Density-matrix bounds for quartet NiN as its bond stretches, (13e, 9o)

The bond length is set to r = 1.4, 1.6, 1.9, 2.3 and 2.7 Å. At each point H is the Coulomb Hamiltonian of 13 electrons in the 9 natural orbitals of a ⁴A₁ CASSCF/cc-pVDZ solution, with 11 inner orbitals (7 a₁, 2 b₁, 2 b₂) kept full. The orbitals are instead those of ⁴A₂ at 1.4 Å. This finite model is defined by its integrals in double precision, and its lower bounds say nothing about the continuum.

Orbitals at 1.6 Å (C2v labels; main atomic weights):
1 (a₁): N 2sσ
2 (b₁), 3 (b₂): π; Ni 3d 87%, N 2p 13%
4 (a₁): σ; N 2p 57%, Ni 4s 39%
5 (a₁): σ; Ni 3d 78%, N 2p 11%
6 (b₁), 7 (b₂): π*; N 2p 84%, Ni 3d 13%
8 (a₂): Ni 3dδ
9 (a₁): σ*; Ni 4s 45%, N 2p 31%

E(r) is H's lowest quartet eigenvalue, in millihartree (mEh) from −1561.107 hartree. The correlation energy will mean its depth below Φ, the high-spin determinant of these orbitals with most weight in that state. How do the lower bounds hold up along this path, and what do they prove about its shape?

Energy bounds are rounded outwards (lower ones down, upper ones up). The gaps and percentages that follow come from the printed numbers, and are rounded up where marked ≤.

⟨H⟩ is linear in the one- and two-electron density matrices (the moments), so its minimum under conditions that every state obeys is a lower bound, here certified in interval arithmetic. The minimizing moments are called the optimum. With annihilators a, occupations n = a†a and their total N, ⟨B†B⟩ ≥ 0 for any linear combination B of monomials aa (D), a†a† (Q) or a†a (G). For aaa (T1) or a†aa (T2), the three-electron terms cancel in ⟨B†B + BB†⟩ ≥ 0. With S_z = S = 3/2, the sum rules are ⟨X(N↑ − 8)⟩ = ⟨X(N↓ − 5)⟩ = ⟨XS₊⟩ = 0 for X = 1 or a†a.

Full CI gives the trial state Ψ, which is numerically exact, so the gaps below are the lower bounds' own slack.
r | state | natural occupations | weight of Φ | correlation energy | E ≤
1.4 Å | ⁴A₂ | 2.00 2.00 1.93 1.93 1.87 1.06 1.06 1.01 0.12 | 0.87 | 178 | −77.17
1.6 Å | ⁴A₁ | 2.00 1.93 1.93 1.91 1.87 1.07 1.07 1.01 0.22 | 0.82 | 124 | −123.780
1.9 Å | ⁴A₁ | 2.00 1.95 1.95 1.93 1.73 1.05 1.05 1.01 0.34 | 0.75 | 104 | −136.37
2.3 Å | ⁴A₁ | 2.00 2.00 2.00 2.00 1.19 1.00 1.00 1.00 0.82 | 0.35 | 237 | −131.226
2.7 Å | ⁴A₁ | 2.00 2.00 2.00 2.00 1.07 1.00 1.00 1.00 0.93 | 0.25 | 329 | −141.404
At 2.3 Å and 2.7 Å, Φ is a poor reference. It may lie well above the Hartree–Fock determinant, which would make the relative gaps there look smaller.

Lower bounds, with each gap as a share of the correlation energy:
r | DQ | DQG | DQG+T1 | DQG+T1+T2
1.4 Å | −931 (480%) | −87.25 (5.7%) | −86.65 (5.3%) | −80.14 (1.7%)
1.6 Å | −1183 (854%) | −141.76 (15%) | −136.36 (10%) | −125.222 (1.2%)
1.9 Å | −1382 (1198%) | −155.43 (18%) | −149.95 (13%) | −139.12 (2.6%)
2.3 Å | −1349 (514%) | −132.670 (0.61%) | −132.325 (0.46%) | −131.255 (0.012%)
2.7 Å | −1374 (375%) | −141.490 (0.026%) | −141.481 (0.023%) | −141.406 (≤ 0.00061%)
mean seconds | 0.8 | 1.2 | 2.3 | 20

Next is the DQG optimum, uncertified. An eigenvalue is the least value of a condition's mean square over B with coefficients of norm 1 (– if above −10⁻⁵). At 1.6 Å and 1.9 Å another quartet is so close that the optimum may resemble a mixture of states.
r | DQG gap | largest difference from Ψ's occupations | T1 eigenvalue | T2 eigenvalue | gap closed by T1
1.4 Å | 10.08 | 0.017 | −0.0032 | −0.013 | 6.0%
1.6 Å | 17.98 | 0.12 | −0.031 | −0.063 | 30%
1.9 Å | 19.06 | 0.14 | −0.045 | −0.077 | 29%
2.3 Å | 1.444 | 0.034 | −0.0042 | −0.0075 | 24%
2.7 Å | 0.086 | 0.0024 | −0.00015 | −0.00031 | 10%

At 1.6 Å, Ψ has the leading weights |222221110⟩ 0.821, |212212111⟩ 0.027, |221211211⟩ 0.027 (digits are occupations of that point's natural orbitals, in order). The DQG optimum violates T1, for example on orbitals 4, 5 [σ] and 9 [σ*]. Take B₁ = a₉↓a₉↑a₅↓ and B₂ = a₉↓a₅↓a₄↑ (braces are anticommutators).
rounded mean of | Ψ | DQG
{B₁†, B₁} = n₅↓n₉↑n₉↓ + (1−n₅↓)(1−n₉↑)(1−n₉↓) = 1 − n₅↓ − n₉↑ − n₉↓ + n₅↓n₉↑ + n₅↓n₉↓ + n₉↑n₉↓ | 0.042 | 0.032
{B₂†, B₂} = n₄↑n₅↓n₉↓ + (1−n₄↑)(1−n₅↓)(1−n₉↓) | 0.011 | −0.003
{B₁†, B₂} = −[n₅↓n₉↓ − (1−n₅↓)(1−n₉↓)]a†₉↑a₄↑ = (1 − n₅↓ − n₉↓)a†₉↑a₄↑ | 0.015 | 0.018
The last column's −0.003 for B₂ is already impossible, and the cross term makes it worse. For B = B₁ − 2B₂, ⟨B†B + BB†⟩ = 0.032 − 4×0.003 − 4×0.018 = −0.052, against 0.026 in Ψ. Alone, this 2×2 block gives E ≥ −141.56, closing 1.1% of the gap.

That optimum also violates T2, for example on orbitals 4, 5 [σ], 8 [Ni 3dδ] and 9 [σ*]. Take B₁ = a†₄↑a₉↓a₈↓, B₂ = a†₉↑a₈↓a₄↓ and B₃ = a†₉↑a₈↓a₅↓.
rounded mean of | Ψ | DQG
{B₁†, B₁} = (1−n₄↑)n₈↓n₉↓ + n₄↑(1−n₈↓)(1−n₉↓) = n₄↑ − n₄↑n₈↓ − n₄↑n₉↓ + n₈↓n₉↓ | 0.868 | 0.824
{B₂†, B₂} = n₄↓n₈↓(1−n₉↑) + (1−n₄↓)(1−n₈↓)n₉↑ | 0.046 | 0.040
{B₃†, B₃} = n₅↓n₈↓(1−n₉↑) + (1−n₅↓)(1−n₈↓)n₉↑ | 0.027 | 0.036
{B₁†, B₂} = [n₈↓ + (1−n₈↓)]a†₉↑a†₉↓a₄↓a₄↑ = a†₉↑a†₉↓a₄↓a₄↑ | −0.156 | −0.187
{B₁†, B₃} = [n₈↓ + (1−n₈↓)]a†₉↑a†₉↓a₅↓a₄↑ = a†₉↑a†₉↓a₅↓a₄↑ | −0.032 | −0.022
{B₂†, B₃} = [n₈↓(1−n₉↑) − (1−n₈↓)n₉↑]a†₄↓a₅↓ = (n₈↓ − n₉↑)a†₄↓a₅↓ | 0.005 | −0.022
For B = B₁ + 3B₂ + 2B₃, the last column gives ⟨B†B + BB†⟩ = 0.824 + 9×0.040 + 4×0.036 − 6×0.187 − 4×0.022 − 12×0.022 = −0.146, against 0.386 in Ψ. Alone, this 3×3 block gives E ≥ −141.68, closing 0.4% of the gap.

At 1.9 Å, where the DQG gap is largest in mEh, Ψ has the leading weights |222221110⟩ 0.754, |222201112⟩ 0.070, |222211111⟩ 0.057. The DQG optimum violates T1, for example on orbitals 4 [σ], 5 [σ on Ni] and 9 [σ*]. Take B₁ = a₅↓a₅↑a₄↓ and B₂ = a₉↓a₉↑a₄↓.
rounded mean of | Ψ | DQG
{B₁†, B₁} = n₄↓n₅↑n₅↓ + (1−n₄↓)(1−n₅↑)(1−n₅↓) = 1 − n₄↓ − n₅↑ − n₅↓ + n₄↓n₅↑ + n₄↓n₅↓ + n₅↑n₅↓ | 0.774 | 0.757
{B₂†, B₂} = n₄↓n₉↑n₉↓ + (1−n₄↓)(1−n₉↑)(1−n₉↓) | 0.084 | 0.024
{B₁†, B₂} = [n₄↓ + (1−n₄↓)]a†₅↑a†₅↓a₉↓a₉↑ = a†₅↑a†₅↓a₉↓a₉↑ | −0.222 | −0.184
In the last column the cross term's size exceeds the Cauchy–Schwarz limit √(0.757×0.024) = 0.135. For B = B₁ + 3B₂, ⟨B†B + BB†⟩ = 0.757 + 9×0.024 − 6×0.184 = −0.131, against 0.198 in Ψ. Alone, this 2×2 block gives E ≥ −155.24, closing 1.0% of the gap.

That optimum also violates T2, for example on orbitals 5 [σ on Ni], 8 [Ni 3dδ] and 9 [σ*]. Take B₁ = a†₅↑a₉↓a₈↓ and B₂ = a†₉↑a₈↓a₅↓.
rounded mean of | Ψ | DQG
{B₁†, B₁} = (1−n₅↑)n₈↓n₉↓ + n₅↑(1−n₈↓)(1−n₉↓) = n₅↑ − n₅↑n₈↓ − n₅↑n₉↓ + n₈↓n₉↓ | 0.782 | 0.778
{B₂†, B₂} = n₅↓n₈↓(1−n₉↑) + (1−n₅↓)(1−n₈↓)n₉↑ | 0.090 | 0.021
{B₁†, B₂} = [n₈↓ + (1−n₈↓)]a†₉↑a†₉↓a₅↓a₅↑ = a†₉↑a†₉↓a₅↓a₅↑ | −0.222 | −0.184
In the last column the cross term's size exceeds the Cauchy–Schwarz limit √(0.778×0.021) = 0.128. For B = B₁ + 3B₂, ⟨B†B + BB†⟩ = 0.778 + 9×0.021 − 6×0.184 = −0.137, against 0.260 in Ψ. Alone, this 2×2 block gives E ≥ −155.34, closing 0.5% of the gap.

At 2.7 Å, Ψ has the leading weights |222211111⟩ 0.569, |222221110⟩ 0.248, |222201112⟩ 0.182. The DQG optimum violates T1, for example on orbitals 4 [Ni 4sσ], 5 [σ], 8 [Ni 3dδ] and 9 [σ*]. Take B₁ = a₉↓a₈↓a₄↓ and B₂ = a₈↓a₅↓a₄↓.
rounded mean of | Ψ | DQG
{B₁†, B₁} = n₄↓n₈↓n₉↓ + (1−n₄↓)(1−n₈↓)(1−n₉↓) = 1 − n₄↓ − n₈↓ − n₉↓ + n₄↓n₈↓ + n₄↓n₉↓ + n₈↓n₉↓ | 0.00003 | 0.00019
{B₂†, B₂} = n₄↓n₅↓n₈↓ + (1−n₄↓)(1−n₅↓)(1−n₈↓) | 0.00001 | 0.00014
{B₁†, B₂} = −[n₄↓n₈↓ − (1−n₄↓)(1−n₈↓)]a†₉↓a₅↓ = (1 − n₄↓ − n₈↓)a†₉↓a₅↓ | 0.00001 | −0.00021
In the last column the cross term's size exceeds the Cauchy–Schwarz limit √(0.00019×0.00014) = 0.00016. For B = B₁ + B₂, ⟨B†B + BB†⟩ = 0.00019 + 0.00014 − 2×0.00021 = −0.00009, against 0.00006 in Ψ. Alone, this 2×2 block gains next to nothing.

One point's lower bound and another's upper bound enclose E(1.6 Å) − E(2.7 Å), which the trial energies put at 17.624.
conditions | at least | at most | width over that
DQG | −141.76 − (−141.404) = −0.356 | −123.780 − (−141.490) = 17.71 | 103%
DQG+T1 | −136.36 − (−141.404) = 5.044 | −123.780 − (−141.481) = 17.701 | 72%
DQG+T1+T2 | −125.222 − (−141.404) = 16.182 | −123.780 − (−141.406) = 17.626 | 8.2%
DQG+T1+T2 proves that 2.7 Å is the lowest of these points in this orbital space, whereas DQG+T1 cannot rule out 1.9 Å. That order need not hold for the real molecule.